O(4) quantum rotors on the plaquette square lattice

Each site of the infinite plaquette square lattice (disjoint 2×2 plaquettes, joined by link bonds) has a unit vector n with 4 components, whose squared angular momentum L² has levels l(l + 2). A site has 2 plaquette bonds and 2 link bonds.
H = ½ Σ L_i² − 16 Σ_plaquette n_i·n_j − 8 Σ_link n_i·n_j.
Bound the ground-state energy per site, e.

Bounds are rounded outwards (lower ones down, upper ones up). Gaps come from the printed bounds.

Write the coupling as −24n·γn, where the matrix γ has 1/3 on plaquette bonds and 1/6 on link bonds. Then −1 ≤ γ ≤ 1, and dropping L² gives e ≥ −24. Next give each bond the share |γ_ij| of its ends' kinetic energy. Its ground state is rotation invariant, and there it is |γ_ij| times the pendulum L² − 48 cos θ, with cos θ = n_i·n_j, which is tridiagonal on the zonal harmonics C_l, since cos θ C_l = ((l + 2)C_(l+1) + l C_(l−1))/(2l + 2). Its off-diagonal entries are negative, so putting any positive numbers in place of the C_l bounds it by the least ratio of a row's value to its C_l. Successive ratios C_l/C_(l−1) = 0.719, 0.583, 0.476, 0.393, 0.338, 0.373, 1, 1, … give at least −34.68. The shares add up to ½ per site, so e ≥ −17.340.

Completing a square gives L_i² ≥ div F_i − F_i² for any tangent field F_i. For a matrix B = b(γ), let F_i be the part of (Bn)_i tangent to the sphere, and s = n_i·(Bn)_i. Then L_i² ≥ 3(B_ii − s) + s² − (Bn)_i², and s² − 3s ≥ −9/4. What is left of H is a quadratic form in unit vectors, which its extreme eigenvalue bounds, so
e ≥ (3/2) tr b − 9/8 − ½ max(b² + 48γ),
with the trace taken per site and the maximum over −1 ≤ γ ≤ 1. Closed walks, with steps u = 1/3 and v = 1/6, give tr γ² = 2u² + 2v² = 5/18, tr γ⁴ = 8u⁴ + 20u²v² + 8v⁴ = 1/6 and tr γ⁶ = 32u⁶ + 168u⁴v² + 168u²v⁴ + 32v⁶ = 85/729, while tr γ = tr γ³ = tr γ⁵ = 0.
b = 5.32 − 4.51γ has tr b = 5.32 and b² + 48γ = 28.3024 + 0.0136γ + 20.3401γ² ≤ 48.657, so e ≥ −17.474.
b = 6.82 − 4.27γ − 2.16γ² has tr b = 6.22 and b² + 48γ = 46.5124 − 10.2428γ − 11.2295γ² + 18.4464γ³ + 4.6656γ⁴ ≤ 48.153, so e ≥ −15.872.
b = 6.93 − 3.47γ − 1.92γ² − 1.32γ³ has tr b ≈ 6.39667 and b² + 48γ = 48.0249 − 0.0942γ − 14.5703γ² − 4.9704γ³ + 12.8472γ⁴ + 5.0688γ⁵ + 1.7424γ⁶ ≤ 48.049, so e ≥ −15.555.
The spherical model's b = √(48 − 48γ) has tr b ≥ 6.6003 by Gauss quadrature, so e ≥ −15.225, which is the spin-wave energy less 9/8, but for rounding and the error of that quadrature.

From above, independent rotors with |ψ|² = exp(κ cos θ) have ⟨cos θ⟩ = m(κ) = I₂(κ)/I₁(κ) and energy (3/8)κm − 24m². At κ = 13, m = 0.88703 and e ≤ −14.559. If |ψ|² is the distribution of the directions of correlated Gaussian vectors, the bound is only −12.899.

The table collects the lower bounds, by the degree of b. Gaps to −14.559 are relative to the best trial state's zero-point energy, −14.559 + 24 = 9.441.
method | e ≥ | gap | seconds
single bonds | −17.340 | 29% | –
degree 1 | −17.474 | 31% | 0.005
degree 2 | −15.872 | 14% | 0.007
degree 3 | −15.555 | 11% | 0.008
degree 5 | −15.351 | 8.4% | 0.02
degree 8 | −15.260 | 7.4% | 0.1
square root | −15.225 | 7.1% | 0.07
So −15.225 ≤ e ≤ −14.559. Second-order perturbation theory gives −(256 + 64)/12 ≈ −26.667, below the proved floor. Spin waves give −24 + 3/2 × 6.601 ≈ −14.10, above a trial state.

With N components, the coupling scaled as N(N − 1), and the better lower bound's gap relative to the size of the upper bound:
N | factor | e ≥ (bonds) | e ≥ (square root) | e ≤ | state | gap
2 | 1/6 | −3.035 | −2.778 | −2.647 | product | 4.9%
3 | 1/2 | −8.80 | −7.84 | −7.48 | product | 4.8%
5 | 5/3 | −28.62 | −24.96 | −23.88 | product | 4.5%
9 | 6 | −101.49 | −87.34 | −83.67 | product | 4.4%
16 | 20 | −335.70 | −286.75 | −276.23 | Gaussian | 3.8%
32 | 248/3 | −1380.10 | −1173.96 | −1152.56 | Gaussian | 1.9%